Raising a lower bound with T1 and T2 operators, a few at a time: one C=C bond and one C–C σ bond of acrylic acid with its C2–C3 bond stretched to 1.75 Å

Acrylic acid (C₃H₄O₂, SMILES C=CC(=O)O, with its heavy atoms numbered from the left), with its C2–C3 bond stretched from 1.48 to 1.75 Å. Bond lengths in Å: C1–C2 1.32. We keep 6 electrons in 6 atom-centred combinations of RHF/6-31G* orbitals, and freeze the other 32. They are 1 = sp(C1→C2), 2 = sp(C2→C1), 3 = sp(C2→C3), 4 = sp(C3→C2), 5 = p(C1), 6 = p(C2).

Let a_p and b_p remove an up and a down electron from orbital p, and E_pq = a_p†a_q + b_p†b_q. Then H = Σ h_pq E_pq + ½ Σ (pq|rs) (E_pq E_rs − δ_qr E_ps) is defined by these rounded integrals, with h_pq = h_qp and (pq|rs) = (qp|rs) = (rs|pq). Any others are set to zero. That can drop small repulsion integrals. With that and the rounding, this H is only a model of the active space. Energies are in millihartree.
h11 = −2573, h22 = −2882, h33 = −2734, h44 = −2162, h55 = −2196, h66 = −2584, h12 = −671, h13 = −9, h14 = −34, h23 = −120, h24 = −43, h34 = −333, h56 = −112
(11|11) = 839, (11|22) = 562, (11|33) = 392, (11|44) = 251, (11|55) = 618, (11|66) = 411, (22|22) = 853, (22|33) = 621, (22|44) = 334, (22|55) = 412, (22|66) = 624, (33|33) = 736, (33|44) = 449, (33|55) = 312, (33|66) = 577, (44|44) = 792, (44|55) = 221, (44|66) = 343, (55|55) = 603, (55|66) = 335, (66|66) = 607
(12|12) = 17, (13|13) = 8, (15|15) = 76, (16|16) = 4, (23|23) = 58, (24|24) = 4, (25|25) = 3, (26|26) = 79, (34|34) = 12, (35|35) = 2, (36|36) = 55, (46|46) = 4, (56|56) = 7
(11|12) = 26, (11|13) = −39, (11|14) = −7, (11|23) = 3, (11|24) = 11, (11|34) = −7, (11|56) = −7, (22|12) = 27, (22|13) = −2, (22|14) = −3, (22|23) = 4, (22|24) = 16, (22|34) = −17, (22|56) = −7, (33|12) = −5, (33|13) = 27, (33|23) = 27, (33|24) = 2, (33|34) = 8, (33|56) = −18, (44|13) = 17, (44|23) = 21, (44|24) = −19, (44|34) = 14, (44|56) = −2, (55|12) = 3, (55|13) = −26, (55|14) = −5, (55|23) = 6, (55|24) = 7, (55|34) = −4, (55|56) = −13, (66|12) = 5, (66|13) = 12, (66|23) = 5, (66|24) = 8, (66|34) = −5, (66|56) = −13
(12|13) = −4, (12|23) = 2, (12|56) = 7, (13|23) = −2, (13|34) = 2, (14|23) = 2, (15|16) = 8, (15|25) = 5, (15|26) = 25, (15|35) = −5, (15|36) = 7, (15|46) = 2, (16|25) = 3, (16|26) = 6, (16|36) = 5, (23|24) = −7, (23|34) = 5, (24|34) = −2, (25|26) = 7, (25|36) = 2, (26|35) = −4, (26|36) = 31, (26|46) = 3, (35|36) = −5, (36|45) = 2, (36|46) = 3

E₀ is the lowest energy of this finite-basis H for 6 electrons with total spin 0. ⟨H⟩ is linear in the moments γ_pq = ⟨E_pq⟩ and Γ(pq|rs) = ⟨E_pq E_rs⟩ − δ_qr γ_ps, the spin-free one- and two-electron reduced density matrices (RDMs). As H is real, we can take the state to be real, with γ_pq = γ_qp and Γ(pq|rs) = Γ(rs|pq) = Γ(qp|sr). Minimizing ⟨H⟩ over all values of the moments that meet a chosen set of necessary conditions is a semidefinite program, and gives a lower bound (the variational 2-RDM method, or bootstrap).

Our operators are the excitations E_pq, the triplet excitations M_pq = √6 b_p†a_q, the singlet pairs S_pq = b_q a_p + b_p a_q, the triplet pairs T_pq = √6 a_q a_p, the hole pairs S† and T†, and c_p = √2 a_p and c†. The square roots only clear fractions. Averaging a state over all directions of its spin leaves γ and Γ unchanged, so we always do so, for trial states too. Then γ and Γ determine the averages of our operators' products, through ⟨a_p†a_q⟩ = γ_pq/2, ⟨a_p†b_r†b_s a_q⟩ = [2Γ(pq|rs) + Γ(ps|rq)]/6 and ⟨a_p†a_r†a_s a_q⟩ = [Γ(pq|rs) − Γ(ps|rq)]/6, and the same with a and b exchanged.

The N-representability conditions that we impose are:
- Sum rules, two for the number of electrons and one for the total spin: Σ γ_pp = 6, Σ_r Γ(pq|rr) = 5γ_pq and Σ_r Γ(pr|rq) = −γ_pq.
- The square O†O has ⟨O†O⟩ ≥ 0 for every real combination O of the operators in a chosen basis, so that their moment matrix ⟨A†B⟩ is positive semidefinite. It has a block for each type of operator, and the constant 1 counts as type E. Complete blocks give the P (S, T), Q (S†, T†) and G (E, M) conditions.

For a cubic operator O, the three-body terms cancel in the anticommutator {O†, O} = O†O + OO†, which we take as its square. So ⟨{O†, O}⟩ ≥ 0 is one more condition on the same moments (Erdahl). Cubic operators in the basis get blocks of their own, with entries ⟨{A†, B}⟩. The blocks Ec and Ma hold the products E_pq c_r (spin 1/2) and M_pq a_r (spin 3/2), and if complete they give the T2 condition. Sc and Ta hold S_pq c_r (spin 1/2) and T_pq a_r (spin 3/2), and give T1. Not all are independent, as S_pq c_r + S_qr c_p + S_rp c_q = 0.

This H is small enough to diagonalize, so we do that first. To make a trial state, we take the main kets of the exact lowest state, and optimize and round their amplitudes. This trial state, which we don't normalize, gives an upper bound. In its kets, pq creates the singlet pair a_p†b_q† + a_q†b_p†, and pp creates a_p†b_p†.
ψ = 200|12 34 56⟩ + 173|22 34 56⟩ + 168|11 34 56⟩ + 166|12 44 56⟩ + 153|22 44 56⟩ + 147|11 34 66⟩ + 144|12 33 56⟩ + 137|12 34 66⟩ + 134|22 34 55⟩ + 133|11 44 56⟩ + 129|11 33 56⟩ + 129|11 44 66⟩ + 126|12 44 66⟩ + 122|12 34 55⟩ + 120|22 33 56⟩ + 111|22 44 55⟩ + 108|11 33 66⟩ + 104|22 33 55⟩ + 101|22 34 66⟩ + 99|12 33 55⟩ + 98|22 44 66⟩ + 95|12 33 66⟩ + 94|12 44 55⟩ + 87|11 34 55⟩ + 76|11 33 55⟩ + 67|22 33 66⟩ + 64|11 44 55⟩ + 14|15 26 34⟩ + 12|15 26 44⟩ + 11|12 36 45⟩ + 10|15 26 33⟩ + 9|11 36 45⟩ − 9|14 22 66⟩ + 9|22 36 45⟩ − 8|11 22 34⟩ − 7|11 22 44⟩ + 7|11 24 66⟩ − 7|34 55 66⟩ − 6|11 22 33⟩ − 6|44 55 66⟩ − 5|14 22 56⟩ + 5|14 23 56⟩ − 5|22 55 66⟩ − 5|33 44 56⟩ − 5|33 55 66⟩ − 4|12 55 66⟩ − 4|13 22 66⟩ − 4|14 33 55⟩ + 4|16 33 45⟩ + 4|25 36 44⟩ − 4|33 44 55⟩ − 3|11 23 55⟩ + 3|11 23 66⟩ − 3|11 24 55⟩ − 3|11 55 66⟩ + 3|14 23 55⟩ + 3|14 23 66⟩ − 3|24 33 55⟩ + 3|26 33 45⟩ − 2|11 22 56⟩ − 2|12 33 44⟩ + 2|15 22 36⟩ + 2|15 36 44⟩ − 2|23 44 66⟩
Its energy is U ≈ −10747.053, and its correlation energy, counted from the determinant of its most occupied natural orbitals, is 69. The orbitals hold 0.99, 1.01, 0.95, 1.05, 0.96 and 1.04 electrons. By the gap we mean U minus the lower bound, and by a gain or loss a rise or fall of the lower bound. We also use E₀ to judge our progress and decide when to stop.

We start with every linear and quadratic operator in the basis. The bound is then −10751.89.

At each step we look for single operators or small groups that would rule out the current minimizer, and shortlist them, mainly by cheap estimates that use ψ. We try each candidate by solving again, and keep the one that raises the bound most per operator. Those that we show or work through are picked afterwards: the winner, and a sample that favours large gains and violations. Choices are made before rounding, and ties or very near ties are broken arbitrarily. Gains, losses and computed bounds follow from the rounded gaps, so a very small gain or loss shows as zero. Moments, matrix entries, weights and other diagnostics are each rounded from unrounded values, so they can disagree in the last digits, or show as zero when small. Numbers are computed in floating point unless they are called proved. Proved bounds are rounded outwards, and the windows between them come from the printed numbers, as do percentages. By the minimizer we mean the optimal moments, taken near their analytic centre if they aren't unique.

Step 1. The gap is 4.84. We try 13 candidates, and show 7.
The off-diagonal moments that lower the minimizer's energy most, relative to ψ, are Γ(36|63) = −0.540 (−0.516 in ψ; coefficient 55 in ⟨H⟩, counting every term with this moment), Γ(26|63) = −0.025 (−0.012 in ψ; coefficient 62 in ⟨H⟩), Γ(26|36) = −0.009 (0.000 in ψ; coefficient 62 in ⟨H⟩) and Γ(23|23) = −0.012 (−0.004 in ψ; coefficient 58 in ⟨H⟩).
Gains from some candidates: E53c4, E54c3 and E63c3 → 0.26; M33a5, M34a6 and M44a5 → 0.65; M53a4 → 0.11; M61a2 → 0.00; S33c5, S36c4 and S46c3 → 0.30; T12a6 → 0.01; T34a6 → 0.06.
A larger group can help where its members can't. So when progress is slow, we may also add many of a block's operators at once, and repeatedly drop those that the certificate needs least. Of the groups along the way that are small enough for one step (never over 14) and keep over 15% of the gain that the pruning starts with, we take the one that gains most per operator. Blocks that are hardly violated or lack fewer than four operators are left out. A dash means that the operators added gain too little to be worth pruning, or that pruning left no such group. In blocks Ec, Ma and Sc the pruning starts from only 64 of the missing operators.
block | lowest eigenvalue if complete | missing operators | gain from all | group left by pruning | its gain | per operator
Ec | −0.028 | 216 | 4.43 | E33c6, E36c3, E44c6, E45c3, E46c4, E53c4, E54c3, E55c6, E56c5 | 0.57 | 0.063
Ma | −0.022 | 90 | 3.49 | M31a3, M32a4, M35a6, M41a4, M42a4, M51a5, M52a5, M53a4, M61a6, M62a5 | 0.60 | 0.060
Sc | −0.026 | 90 | 3.64 | S13c2, S23c1, S35c6, S36c5 | 0.48 | 0.12
Ta | −0.0063 | 20 | 0.67 | T12a5, T12a6, T13a6, T23a5, T34a5 | 0.33 | 0.066
We keep M33a5, M34a6 and M44a5.

The dual solution is a certificate: it writes ⟨H⟩ as the bound plus nonnegative terms, such as weighted squares. A term's slack is its value in ψ, so the slacks add up to the gap and show where the bound, or ψ, falls short. In a tight certificate, an operator's square can therefore have a large weight only if the operator nearly annihilates ψ. A certificate's split into squares isn't unique, so squares that we quote in different places can come from different splits. If a square averages to −v at the minimizer, forcing it up to zero should raise the bound by about kv²/2, where k is its stiffness. A new operator often gains more than that, since it allows other squares too. One extra solve gives the stiffness of every square: 1/k = gᵀ(∇²Φ)⁻¹g, where g is the gradient of that average with respect to the independent moments, and Φ = −μ Σ log det is the interior-point solver's barrier, summed over the blocks and scalar inequalities, at the central path's point with μ = gap/200.

Step 2. The gap is 4.19. We try 31 candidates, and show 7.
Terms with most slack, taking at most one from each block: the square of E62 + 0.78 E26 − 0.71 E61 + 0.57 E16 + … with weight 91 has 0.6; the square of M33a5 + 0.86 M44a5 − 0.12 M34a6 with weight 89 has 0.25.
(a) The minimizer has Γ(46|64) = −0.512 (−0.522 in ψ; coefficient 4 in ⟨H⟩) and Γ(34|43) = 0.606 (0.601 in ψ; coefficient 12 in ⟨H⟩). For A = T34a6,
⟨{A†, A}⟩ = 6 − 3γ33 − 3γ44 − 3γ66 + Γ(33|44) + Γ(33|66) − Γ(34|43) − Γ(36|63) + Γ(44|66) − Γ(46|64) = −0.0029
So O = A has ⟨{O†, O}⟩ = −0.0029, against 0.00082 in ψ.
Adding T34a6 would give the enlarged matrix the lowest eigenvalue −0.0029, whose eigenvector's square has stiffness 28000, which suggests a gain of 0.12. It gains 0.09.
(b) The minimizer has Γ(36|45) = 0.020 (0.005 in ψ; coefficient 4 in ⟨H⟩) and Γ(46|64) = −0.512 (−0.522 in ψ; coefficient 4 in ⟨H⟩). For A = M63a4, B = M33a5 and C = M34a6,
⟨{A†, A}⟩ = 3γ66 + Γ(33|44) − 2Γ(33|66) − Γ(34|43) − Γ(36|63) − 2Γ(44|66) − Γ(46|64) = −0.0012
⟨{A†, B}⟩ = −Γ(35|46) − 2Γ(36|45) = −0.058, ⟨{B†, B}⟩ = 3γ33 − 3Γ(33|33) − Γ(33|55) − 2Γ(35|53) = 1.74
⟨{A†, C}⟩ = 3Γ(36|36) = −0.028, ⟨{B†, C}⟩ = Γ(34|56) − Γ(36|54) = 1.401, ⟨{C†, C}⟩ = 3γ33 − 2Γ(33|44) − 2Γ(33|66) − Γ(34|43) − Γ(36|63) + Γ(44|66) − Γ(46|64) = 1.24
So O = A + 0.2B − 0.2C has ⟨{O†, O}⟩ = −0.0061, against 0.0074 in ψ.
Adding M63a4 would give eigenvalue −0.0078 and stiffness 8600, so we expect 0.26. It gains 0.33.
Gains from other candidates: M31a6 → 0.07; M32a5 → 0.10; M41a5 → 0.11; M53a4 → 0.02; S35c4, S45c3 and S55c6 → 0.24.
We keep M63a4, which takes two electrons from sp(C2→C3) and sp(C3→C2) and puts one into p(C2).

Step 3. The gap is 3.86. We try 48 candidates, and show 4.
Slack in each block or other part of the certificate, leaving out any that rounds to zero: E 2.28, M 0.35, S 0.19, S† 0.35, T 0.22, T† 0.13, Ma 0.34.
Gains from some candidates: M32a6 → 0.07; M41a5 → 0.10; S33c6, S35c4 and S45c3 → 0.09; T12a5 → 0.07.
We again add many operators at once and prune them. In blocks Ec, Ma and Sc the pruning starts from only 64 of the missing operators.
block | lowest eigenvalue if complete | missing operators | gain from all | group left by pruning | its gain | per operator
Ec | −0.020 | 216 | 3.45 | – | – | –
Ma | −0.018 | 86 | 2.51 | – | – | –
Sc | −0.020 | 90 | 2.66 | S11c5, S22c5, S23c4, S24c3, S26c1, S33c1, S35c6, S36c4, S44c1, S44c2, S44c5, S46c3, S56c2, S66c1 | 0.42 | 0.030
Ta | −0.0065 | 20 | 0.34 | T12a4, T12a5, T25a6, T45a6 | 0.14 | 0.035
We keep M41a5, which takes two electrons from sp(C1→C2) and p(C1) and puts one into sp(C3→C2).

Step 4. The gap is 3.76. We try 48 candidates, and show 9.
(a) The minimizer has Γ(35|53) = −0.418 (−0.427 in ψ; coefficient 2 in ⟨H⟩) and Γ(34|43) = 0.605 (0.601 in ψ; coefficient 12 in ⟨H⟩). For A = M33a5, B = M44a5, C = M34a6 and D = M32a6,
⟨{A†, A}⟩ = 3γ33 − 3Γ(33|33) − Γ(33|55) − 2Γ(35|53) = 1.72488
⟨{A†, B}⟩ = −Γ(33|44) − 2Γ(34|43) = −1.81766, ⟨{B†, B}⟩ = 3γ44 − 3Γ(44|44) − Γ(44|55) − 2Γ(45|54) = 1.91887
⟨{A†, C}⟩ = Γ(34|56) − Γ(36|54) = 1.3970, ⟨{B†, C}⟩ = −2Γ(34|56) − Γ(36|54) = −1.4557, ⟨{C†, C}⟩ = 3γ33 − 2Γ(33|44) − 2Γ(33|66) − Γ(34|43) − Γ(36|63) + Γ(44|66) − Γ(46|64) = 1.248
⟨{A†, D}⟩ = Γ(23|65) − Γ(25|63) = 0.0482, ⟨{B†, D}⟩ = 0, ⟨{C†, D}⟩ = −Γ(23|34) − 2Γ(24|33) + Γ(24|66) − Γ(26|64) = 0.035, ⟨{D†, D}⟩ = 3γ33 − 2Γ(22|33) + Γ(22|66) − Γ(23|32) − Γ(26|62) − 2Γ(33|66) − Γ(36|63) = 1.58
So O = A + 0.86B − 0.12C − 0.03D has ⟨{O†, O}⟩ = −0.00037, against 0.0030 in ψ.
Adding M32a6 would give eigenvalue −0.00070 and stiffness 200000, so we expect 0.05. It gains 0.09.
(b) The minimizer has Γ(45|54) = −0.544 (−0.530 in ψ; coefficient 0 in ⟨H⟩). For A = E54c3, B = E53c4 and C = E64c4,
⟨{A†, A}⟩ = 2γ55 + Γ(33|44) − Γ(33|55) + 2Γ(45|54) = 0.511
⟨{A†, B}⟩ = −γ55 + Γ(34|43) − Γ(35|53) − Γ(45|54) = 0.606, ⟨{B†, B}⟩ = 2γ55 + Γ(33|44) + 2Γ(35|53) − Γ(44|55) = 0.703
⟨{A†, C}⟩ = −Γ(34|65) − Γ(35|64) = −0.409, ⟨{B†, C}⟩ = Γ(35|64) = −0.456, ⟨{C†, C}⟩ = γ66 + Γ(44|44) − Γ(44|66) = 0.37
So O = A − 0.7B + 0.2C has ⟨{O†, O}⟩ = −0.014, against 0.0046 in ψ.
Adding E53c4, E54c3 and E64c4 would give eigenvalue −0.0092 and stiffness 3400, so we expect 0.14. They gain 0.13, though none of them helps alone.
Gains from other candidates: E16c4, E53c4 and E54c3 → 0.09; M14a6 → 0.05; M41a6 → 0.07; M42a5 → 0.05; M43a5 → 0.03; S11c5, S12c6 and S22c5 → 0.05; T34a6 → 0.06.
We keep M32a6, which takes two electrons from sp(C2→C1) and p(C2) and puts one into sp(C2→C3).

Step 5. The gap is 3.67. We try 48 candidates, and show 14.
(a) The minimizer has Γ(45|54) = −0.543 (−0.530 in ψ; coefficient 0 in ⟨H⟩). For A = E54c3, B = E53c4 and C = E64c4,
⟨{A†, A}⟩ = 2γ55 + Γ(33|44) − Γ(33|55) + 2Γ(45|54) = 0.511
⟨{A†, B}⟩ = −γ55 + Γ(34|43) − Γ(35|53) − Γ(45|54) = 0.605, ⟨{B†, B}⟩ = 2γ55 + Γ(33|44) + 2Γ(35|53) − Γ(44|55) = 0.703
⟨{A†, C}⟩ = −Γ(34|65) − Γ(35|64) = −0.409, ⟨{B†, C}⟩ = Γ(35|64) = −0.456, ⟨{C†, C}⟩ = γ66 + Γ(44|44) − Γ(44|66) = 0.37
So O = A − 0.7B + 0.2C has ⟨{O†, O}⟩ = −0.013, against 0.0046 in ψ.
Adding E53c4, E54c3 and E64c4 would give eigenvalue −0.0084 and stiffness 3400, so we expect 0.12. They gain 0.11, though none of them helps alone.
(b) The minimizer has Γ(45|54) = −0.543 (−0.530 in ψ; coefficient 0 in ⟨H⟩). For A = E54c3 and B = E53c4,
⟨{A†, A}⟩ = 2γ55 + Γ(33|44) − Γ(33|55) + 2Γ(45|54) = 0.511
⟨{A†, B}⟩ = −γ55 + Γ(34|43) − Γ(35|53) − Γ(45|54) = 0.6050, ⟨{B†, B}⟩ = 2γ55 + Γ(33|44) + 2Γ(35|53) − Γ(44|55) = 0.703
So O = A − 0.9B has ⟨{O†, O}⟩ = −0.0086, against 0.0063 in ψ.
Adding E53c4 and E54c3 would give eigenvalue −0.0055 and stiffness 3600, so we expect 0.05. They gain 0.05, though neither helps alone.
(c) The minimizer has Γ(46|64) = −0.508 (−0.522 in ψ; coefficient 4 in ⟨H⟩). For A = M63a4 and B = M23a5,
⟨{A†, A}⟩ = 3γ66 + Γ(33|44) − 2Γ(33|66) − Γ(34|43) − Γ(36|63) − 2Γ(44|66) − Γ(46|64) = 0.00030
⟨{A†, B}⟩ = −Γ(25|46) − 2Γ(26|45) = −0.035, ⟨{B†, B}⟩ = 3γ22 − 2Γ(22|33) − 2Γ(22|55) − Γ(23|32) − Γ(25|52) + Γ(33|55) − Γ(35|53) = 1.40
So O = A + 0.02B has ⟨{O†, O}⟩ = −0.00054, against 0.0026 in ψ.
Adding M23a5 would give eigenvalue −0.0010 and stiffness 48000, so we expect 0.02. It gains 0.06.
Gains from other candidates: E51c3, E53c4 and E54c3 → 0.07; M14a5 → 0.06; M14a6 → 0.05; M23a6 → 0.04; M24a6 → 0.02; M33a6, M44a6 and M55a6 → 0.11; M44a6 → 0.02; M52a4 → 0.05; M61a4 → 0.05; T13a4 and T45a6 → 0.02; T25a6 and T45a6 → 0.06.
We keep M23a5, which takes two electrons from sp(C2→C3) and p(C1) and puts one into sp(C2→C1). The new certificate has M23a5 in the square of M33a5 + 0.84 M44a5 + 0.63 M63a4 + 0.022 M23a5 + …, with weight 74.

Step 6. The gap is 3.61. We try 51 candidates, and show 9.
The minimizer has Γ(44|56) = 0.970 (0.977 in ψ; coefficient −4 in ⟨H⟩) and Γ(46|64) = −0.508 (−0.522 in ψ; coefficient 4 in ⟨H⟩). For A = M53a4, B = M63a4 and C = M34a6,
⟨{A†, A}⟩ = 3γ55 + Γ(33|44) − 2Γ(33|55) − Γ(34|43) − Γ(35|53) − 2Γ(44|55) − Γ(45|54) = 0.0020
⟨{A†, B}⟩ = 3γ56 − 2Γ(33|56) − Γ(35|63) − 2Γ(44|56) − Γ(45|64) = 0.00117, ⟨{B†, B}⟩ = 3γ66 + Γ(33|44) − 2Γ(33|66) − Γ(34|43) − Γ(36|63) − 2Γ(44|66) − Γ(46|64) = 0.0008
⟨{A†, C}⟩ = 3Γ(35|36) = 0.042, ⟨{B†, C}⟩ = 3Γ(36|36) = −0.008, ⟨{C†, C}⟩ = 3γ33 − 2Γ(33|44) − 2Γ(33|66) − Γ(34|43) − Γ(36|63) + Γ(44|66) − Γ(46|64) = 1.25
So O = A − B − 0.04C has ⟨{O†, O}⟩ = −0.0015, against 0.0035 in ψ.
Adding M53a4 would give eigenvalue −0.0012 and stiffness 1900, so we expect less than 0.01. It gains 0.01.
Other candidates:
add | lowest eigenvector of the enlarged matrix | eigenvalue −v | eigenvector's square in ψ | k | kv²/2 | gain
E53c4, E54c3 | 0.8 E54c3 − 0.6 E53c4 | −0.0050 | 0.0040 | 3600 | 0.05 | 0.05
E53c4, E54c3, E64c4 | 0.8 E54c3 − 0.6 E53c4 + 0.2 E64c4 | −0.0080 | 0.0021 | 3400 | 0.11 | 0.11
M12a6, M21a6, M65a6 | 0.9 M65a6 + 0.3 M33a5 + 0.2 M21a6 + 0.2 M12a6 + … | −0.0058 | 0.0026 | 4500 | 0.08 | 0.16
M33a6, M44a6 | 0.6 M63a4 + 0.6 M44a6 + 0.5 M33a6 + 0.03 M23a5 + … | −0.0031 | 0.0026 | 19000 | 0.09 | 0.12
M33a6, M44a6, M55a6 | 0.5 M44a6 + 0.5 M33a6 + 0.5 M63a4 − 0.5 M55a6 + … | −0.0055 | 0.0050 | 4700 | 0.07 | 0.16
S11c5, S12c6, S22c5 | 0.8 S22c5 − 0.5 S11c5 − 0.3 S12c6 | −0.0023 | 0.0026 | 10000 | 0.03 | 0.04
T25a6, T35a6, T45a6 | 0.7 T25a6 + 0.6 T45a6 + 0.2 T35a6 | −0.0048 | 0.0028 | 5300 | 0.06 | 0.06
T25a6, T45a6 | 0.8 T25a6 + 0.6 T45a6 | −0.0042 | 0.0030 | 7800 | 0.07 | 0.06
We keep M33a6 and M44a6. To see why M44a6 and M33a6 go together, note that M44a6|12 34 56⟩ = −M33a6|12 34 56⟩ and M44a6|12 36 45⟩ = M33a6|12 34 56⟩. In ψ, |12 34 56⟩ and |12 36 45⟩ have amplitudes 200 and 11, so they cancel in M44a6 + 0.94 M33a6. Its square averages to 0.005 in ψ, against 1.7 for M44a6 alone. The new certificate has M33a6 in the square of M44a6 + 0.95 M63a4 + 0.95 M33a6 − 0.03 M34a6 + …, with weight 22, and its cross terms with M33a6 supply 4.2 of the coefficient 16 of Γ(33|34) in ⟨H⟩.

Step 7. The gap is 3.49. We try 48 candidates, and show 12.
(a) The minimizer has Γ(36|63) = −0.526 (−0.516 in ψ; coefficient 55 in ⟨H⟩) and Γ(56|65) = 0.668 (0.662 in ψ; coefficient 7 in ⟨H⟩). For A = M65a6, B = M33a5, C = M44a5 and D = M34a6,
⟨{A†, A}⟩ = 3γ66 − Γ(55|66) − 2Γ(56|65) − 3Γ(66|66) = 0.0075
⟨{A†, B}⟩ = Γ(33|66) + 2Γ(36|63) = −0.0900, ⟨{B†, B}⟩ = 3γ33 − 3Γ(33|33) − Γ(33|55) − 2Γ(35|53) = 1.7293
⟨{A†, C}⟩ = Γ(44|66) + 2Γ(46|64) = 0.0932, ⟨{B†, C}⟩ = −Γ(33|44) − 2Γ(34|43) = −1.8156, ⟨{C†, C}⟩ = 3γ44 − 3Γ(44|44) − Γ(44|55) − 2Γ(45|54) = 1.9107
⟨{A†, D}⟩ = −Γ(34|56) − 2Γ(36|54) = −0.0538, ⟨{B†, D}⟩ = Γ(34|56) − Γ(36|54) = 1.3954, ⟨{C†, D}⟩ = −2Γ(34|56) − Γ(36|54) = −1.4492, ⟨{D†, D}⟩ = 3γ33 − 2Γ(33|44) − 2Γ(33|66) − Γ(34|43) − Γ(36|63) + Γ(44|66) − Γ(46|64) = 1.250
So O = A + 0.76B + 0.5C − 0.21D has ⟨{O†, O}⟩ = −0.0028, against 0.011 in ψ.
Adding M65a6 would give eigenvalue −0.0041 and stiffness 4100, so we expect 0.03. It gains 0.08.
(b) The minimizer has Γ(13|31) = −0.449 (−0.462 in ψ; coefficient 8 in ⟨H⟩) and Γ(12|21) = 0.550 (0.544 in ψ; coefficient 17 in ⟨H⟩). For A = T12a3 and B = T35a6,
⟨{A†, A}⟩ = 6 − 3γ11 − 3γ22 − 3γ33 + Γ(11|22) + Γ(11|33) − Γ(12|21) − Γ(13|31) + Γ(22|33) − Γ(23|32) = 0.0020
⟨{A†, B}⟩ = Γ(15|26) − Γ(16|25) = −0.0037, ⟨{B†, B}⟩ = 6 − 3γ33 − 3γ55 − 3γ66 + Γ(33|55) + Γ(33|66) − Γ(35|53) − Γ(36|63) + Γ(55|66) − Γ(56|65) = 0.0041
So O = A + 0.8B has ⟨{O†, O}⟩ = −0.0013, against 0.0014 in ψ.
Adding T12a3 and T35a6 would give eigenvalue −0.00083 and stiffness 82000, so we expect 0.03. They gain 0.03, though neither helps alone.
Gains from other candidates: E51c3, E53c4 and E54c3 → 0.03; M12a6, M21a6 and M65a6 → 0.15; M42a6 → 0.02; M43a5 → 0.04; M55a6 → 0.04; M61a4 → 0.03; M62a4 → 0.02; S22c1, S33c1 and S44c1 → 0.02; T13a4, T25a6 and T45a6 → 0.06; T15a6, T25a6 and T45a6 → 0.04.
We keep M65a6, which takes two electrons from p(C1) and p(C2) and puts one into p(C2). The new certificate has M65a6 in the square of M33a5 + 0.83 M44a5 + 0.45 M63a4 + 0.21 M65a6 + …, with weight 64, and its cross terms with M65a6 supply all of the coefficient 55 of Γ(36|63) in ⟨H⟩.

Step 8. The gap is 3.41. We try 30 candidates, and show 9.
(a) The minimizer has Γ(13|31) = −0.451 (−0.462 in ψ; coefficient 8 in ⟨H⟩) and Γ(12|21) = 0.550 (0.544 in ψ; coefficient 17 in ⟨H⟩). For A = T12a3 and B = T35a6,
⟨{A†, A}⟩ = 6 − 3γ11 − 3γ22 − 3γ33 + Γ(11|22) + Γ(11|33) − Γ(12|21) − Γ(13|31) + Γ(22|33) − Γ(23|32) = 0.0023
⟨{A†, B}⟩ = Γ(15|26) − Γ(16|25) = −0.0043, ⟨{B†, B}⟩ = 6 − 3γ33 − 3γ55 − 3γ66 + Γ(33|55) + Γ(33|66) − Γ(35|53) − Γ(36|63) + Γ(55|66) − Γ(56|65) = 0.0048
So O = A + 0.7B has ⟨{O†, O}⟩ = −0.0014, against 0.0015 in ψ.
Adding T12a3 and T35a6 would give eigenvalue −0.00093 and stiffness 72000, so we expect 0.03. They gain 0.03, though neither helps alone.
(b) The minimizer has Γ(46|64) = −0.513 (−0.522 in ψ; coefficient 4 in ⟨H⟩) and Γ(24|42) = −0.516 (−0.526 in ψ; coefficient 4 in ⟨H⟩). For A = T45a6 and B = T12a4,
⟨{A†, A}⟩ = 6 − 3γ44 − 3γ55 − 3γ66 + Γ(44|55) + Γ(44|66) − Γ(45|54) − Γ(46|64) + Γ(55|66) − Γ(56|65) = 0.0023
⟨{A†, B}⟩ = Γ(15|26) − Γ(16|25) = −0.0043, ⟨{B†, B}⟩ = 6 − 3γ11 − 3γ22 − 3γ44 + Γ(11|22) + Γ(11|44) − Γ(12|21) − Γ(14|41) + Γ(22|44) − Γ(24|42) = 0.0048
So O = A + 0.7B has ⟨{O†, O}⟩ = −0.0014, against 0.0015 in ψ.
Adding T12a4 and T45a6 would give eigenvalue −0.00093 and stiffness 72000, so we expect 0.03. They gain 0.03, though neither helps alone.
(c) The minimizer has Γ(12|21) = 0.550 (0.544 in ψ; coefficient 17 in ⟨H⟩). For A = M61a2, B = M65a6 and C = M44a5,
⟨{A†, A}⟩ = 3γ66 + Γ(11|22) − 2Γ(11|66) − Γ(12|21) − Γ(16|61) − 2Γ(22|66) − Γ(26|62) = 0.0012
⟨{A†, B}⟩ = Γ(15|26) − Γ(16|25) = −0.0043, ⟨{B†, B}⟩ = 3γ66 − Γ(55|66) − 2Γ(56|65) − 3Γ(66|66) = 0.0119
⟨{A†, C}⟩ = 0, ⟨{B†, C}⟩ = Γ(44|66) + 2Γ(46|64) = 0.091, ⟨{C†, C}⟩ = 3γ44 − 3Γ(44|44) − Γ(44|55) − 2Γ(45|54) = 1.91
So O = A + 0.5B − 0.02C has ⟨{O†, O}⟩ = −0.0012, against 0.0013 in ψ.
Adding M61a2 would give eigenvalue −0.0019 and stiffness 50000, so we expect 0.09. It gains 0.12.
Gains from other candidates: M12a6, M21a6 and M43a6 → 0.16; M14a6 → 0.03; M34a5 → 0.03; M42a6 → 0.01; M43a6 → 0.01; M62a4 → 0.01.
We keep M61a2, which takes two electrons from sp(C1→C2) and sp(C2→C1) and puts one into p(C2).

Step 9. The gap is 3.29. We try 50 candidates, and show 10.
add | eigenvector | −v | in ψ | k | kv²/2 | gain
M11a5 | 0.9 M65a6 + 0.4 M61a2 − 0.1 M34a6 − 0.03 M11a5 + … | −0.00085 | 0.0020 | 70000 | 0.03 | 0.06
M12a6, M21a6 | 0.9 M65a6 + 0.3 M12a6 + 0.3 M21a6 + 0.2 M33a6 + … | −0.0034 | 0.0018 | 14000 | 0.08 | 0.13
M12a6, M21a6, M43a6 | 0.7 M65a6 + 0.4 M43a6 + 0.4 M34a6 + 0.2 M12a6 + … | −0.0064 | 0.0021 | 4200 | 0.09 | 0.22
M22a5 | 0.9 M65a6 + 0.4 M61a2 − 0.1 M34a6 + 0.04 M22a5 + … | −0.00090 | 0.0021 | 60000 | 0.02 | 0.06
M43a6 | 0.5 M43a6 + 0.5 M34a6 + 0.4 M65a6 + 0.4 M33a5 + … | −0.0031 | 0.0033 | 2400 | 0.01 | 0.01
M51a3 | 0.8 M63a4 − 0.5 M61a2 − 0.3 M65a6 + 0.03 M51a3 + … | −0.00068 | 0.0011 | 61000 | 0.01 | 0.04
M52a4 | 0.8 M63a4 − 0.5 M61a2 − 0.3 M65a6 + 0.03 M52a4 + … | −0.0010 | 0.0010 | 55000 | 0.03 | 0.06
M61a3 | 0.5 M61a2 + 0.5 M33a5 + 0.4 M65a6 − 0.014 M61a3 + … | −0.00026 | 0.0013 | 270000 | 0.01 | 0.02
M62a4 | 0.5 M61a2 + 0.5 M65a6 + 0.5 M33a5 − 0.012 M62a4 + … | −0.00022 | 0.0014 | 300000 | 0.01 | 0.02
T25a6, T45a6 | 0.7 T25a6 + 0.7 T45a6 | −0.0029 | 0.0031 | 6900 | 0.03 | 0.03
We keep M12a6, M21a6 and M43a6. The new certificate has M21a6 in the square of M65a6 + 0.39 M63a4 + 0.29 M21a6 + 0.19 M33a6 + …, with weight 73, and its cross terms with M21a6 supply −8.0 of the coefficient −10 of Γ(12|33) in ⟨H⟩.

Step 10. The gap is 3.07. We try 31 candidates, and show 6.
Terms with most slack: the square of E66 + 0.94 E33 + 0.8 E44 − 3.46 + … with weight 254 has 0.5; the square of M65a6 + 0.74 M63a4 − 0.62 M61a2 + 0.49 M44a6 + … with weight 38 has 0.25; the square of S33† + 0.6 S22† + 0.58 S34† + 0.5 S12† + … with weight 22 has 0.23.
add | eigenvector | −v | in ψ | k | kv²/2 | gain
M11a5 | 0.5 M21a6 + 0.4 M33a5 + 0.3 M12a6 + 0.2 M11a5 + … | −0.0013 | 0.0015 | 61000 | 0.05 | 0.16
M13a5 | 0.6 M34a6 + 0.5 M43a6 − 0.4 M33a5 − 0.023 M13a5 + … | −0.00076 | 0.0013 | 120000 | 0.03 | 0.04
M22a5 | 0.6 M21a6 + 0.4 M12a6 + 0.3 M33a5 − 0.3 M22a5 + … | −0.0019 | 0.0018 | 39000 | 0.07 | 0.16
M53a4 | 0.7 M53a4 − 0.5 M34a6 − 0.4 M43a6 + 0.2 M33a6 + … | −0.0031 | 0.0015 | 3600 | 0.02 | 0.03
M61a3 | 0.8 M61a2 − 0.3 M34a6 − 0.3 M63a4 − 0.016 M61a3 + … | −0.00036 | 0.0011 | 220000 | 0.01 | 0.03
T12a3, T15a6, T35a6 | 0.6 T12a3 + 0.6 T15a6 + 0.5 T35a6 | −0.0031 | 0.0013 | 5300 | 0.03 | 0.03
We keep M11a5, which takes two electrons from sp(C1→C2) and p(C1) and puts one into sp(C1→C2). Note that (M21a6)†|22 34 55⟩ = −(M11a5)†|12 34 56⟩. These kets have amplitudes 134 and 200 in ψ, so they cancel in the adjoint of M21a6 + 0.67 M11a5. Its square averages to 0.22 in ψ, against 1.5 for M21a6 alone. The new certificate has M11a5 in the square of M33a5 + 0.91 M44a5 + 0.59 M21a6 − 0.28 M61a2 + 0.27 M11a5 + …, with weight 95, and its cross terms with M11a5 supply 15 of the coefficient 50 of Γ(15|26) in ⟨H⟩.

In tables, O combines the new operators, and perhaps some already in the basis, so that its square has a negative average at the minimizer.

Steps 11 to 14, showing only what we keep:
step | gap | add | O | ⟨{O†, O}⟩ | in ψ | gain
11 | 2.912 | M52a4 | M63a4 − 0.8 M61a2 − 0.4 M65a6 + 0.04 M52a4 | −0.0016 | 0.0016 | 0.066
12 | 2.846 | M31a6 | (no short one found with round coefficients and a sizeable violation) | – | – | 0.051
13 | 2.795 | M32a5 | (no short one found with round coefficients and a sizeable violation) | – | – | 0.053
14 | 2.742 | M31a5 | M61a2 + 0.08 M11a5 + 0.06 M21a6 − 0.04 M31a5 + 0.038 M32a6 + 0.016 M41a5 | −0.00027 | 0.0017 | 0.042

At step 12 we also tried adding many operators at once and pruning them, but got no better small group. With 19 operators added, the bound is −10749.753 and the gap is 2.700. We stop here, after trying two more steps and undoing them, because they gain little per operator. The first one's best candidate, M24a5, would gain only 0.033. Adding many operators at once and pruning them gives no better small group.

To judge what completing one block would gain, we can add up kv²/2 over the negative eigenvectors that it would have at the last minimizer:
block | lowest eigenvalue | Σ kv²/2 | gain
Ec | −0.013 | 5.7 | 2.289
Ma | −0.011 | 1.3 | 1.346
Sc | −0.017 | 2.0 | 1.531
Ta | −0.0051 | 0.13 | 0.116
Completing every cubic block would leave a gap of 0.411.

A cheaper search takes the candidate with the highest score per operator at each step, without trying the others. Let −v be the lowest eigenvalue that the candidate's block would have at the minimizer, and s the average in ψ of that eigenvector's square. To offset the factors √6, we divide the violations in blocks Ma and Ta by 1.5 before comparing them. From the same start, each score picks up to 14 operators, and stops sooner if it finds no candidate that fits. These are its picks, and the gap after each:
By the violation v: S33c5, S36c4 and S46c3 → 4.54; S66c5 → 4.23; S55c6 → 4.21; S16c3 → 4.05; S25c1 → 4.00; S44c5 and S45c3 → 3.96; S35c4 → 3.93; S11c5, S16c2 and S22c5 → 3.63; S13c5 → 3.57.
By the relative violation v/(v + s): M53a4 → 4.73; T12a5 → 4.66; M43a6 → 4.52; M44a6 → 4.46; M33a6 → 4.18; M34a6 → 4.11; M33a5 → 4.03; M44a5 → 3.76; M63a4 → 3.71; M52a4 → 3.66; M43a5 → 3.54; M34a5 → 3.51; M65a6 → 3.44; M61a2 → 3.28.
By their product v²/(v + s): S33c5, S36c4 and S46c3 → 4.54; S66c5 → 4.23; S55c6 → 4.21; T12a5 → 3.92; S33c6, S44c5 and S44c6 → 3.85; S45c3 → 3.78; S26c4 → 3.64; S25c1 → 3.58; S11c6 and S22c6 → 3.47.
By the estimate kv²/2, capped at gap × v/(v + s): M33a5, M34a6 and M44a5 → 4.19; M63a4 → 3.86; M41a5 → 3.76; M52a4 → 3.68; E53c4, E54c3 and E64c4 → 3.57; M32a6 → 3.52; M14a5 → 3.46; E61c4 → 3.42; M14a6 → 3.38; M34a5 → 3.35.
The search above left 3.07 after 14 operators.

The sum-of-squares certificate for the conditions that we chose, rounded to rational numbers and verified in exact arithmetic, proves E₀ ≥ −10749.754. These are some of its main squares:
weight | operator | slack
332 | E22 + 0.7 E66 − 0.43 E21 − 2.06 + … | 0.37
78 | M11 + 0.66 M55 + 0.57 M21 − 0.56 M12 + … | 0.07
157 | M65a6 + 0.52 M61a2 − 0.4 M44a5 − 0.34 M33a5 + … | 0.12
77 | M33a5 + 0.86 M44a5 + 0.7 M21a6 + 0.52 M63a4 + … | 0.26
52 | M61a2 + 0.35 M44a6 + 0.33 M21a6 + 0.33 M33a6 + … | 0.13
28 | M63a4 + 0.49 M44a6 + 0.48 M33a6 − 0.19 M34a6 + … | 0.06
The operator E22 − E21 takes an electron from the antibonding combination of sp(C2→C1) and sp(C1→C2), φ2 − φ1 (where φ_p is orbital p), which holds only 0.014 electrons. So its square averages to only 0.037 in ψ, against 1.5 for E22 alone.
The operator M11 − M12 takes an electron from the antibonding combination of sp(C1→C2) and sp(C2→C1), φ1 − φ2, which holds only 0.014 electrons. So its square averages to only 0.042 in ψ, against 1.6 for M11 alone.
Note that (M33a5)†|12 34 56⟩ = −(M44a5)†|12 34 56⟩ and (M33a5)†|12 36 45⟩ = (M44a5)†|12 34 56⟩. In ψ, |12 34 56⟩ and |12 36 45⟩ have amplitudes 200 and 11, so they cancel in the adjoint of M33a5 + 0.94 M44a5. Its square averages to 0.005 in ψ, against 1.7 for M33a5 alone.

With the trial state, we have proved −10749.754 ≤ E₀ ≤ −10747.053, a window of 2.701, or 3.9% of ψ's correlation energy. Our earlier diagonalization gave E₀ ≈ −10747.365, so the lower bound is off by 2.389 and the upper by 0.312.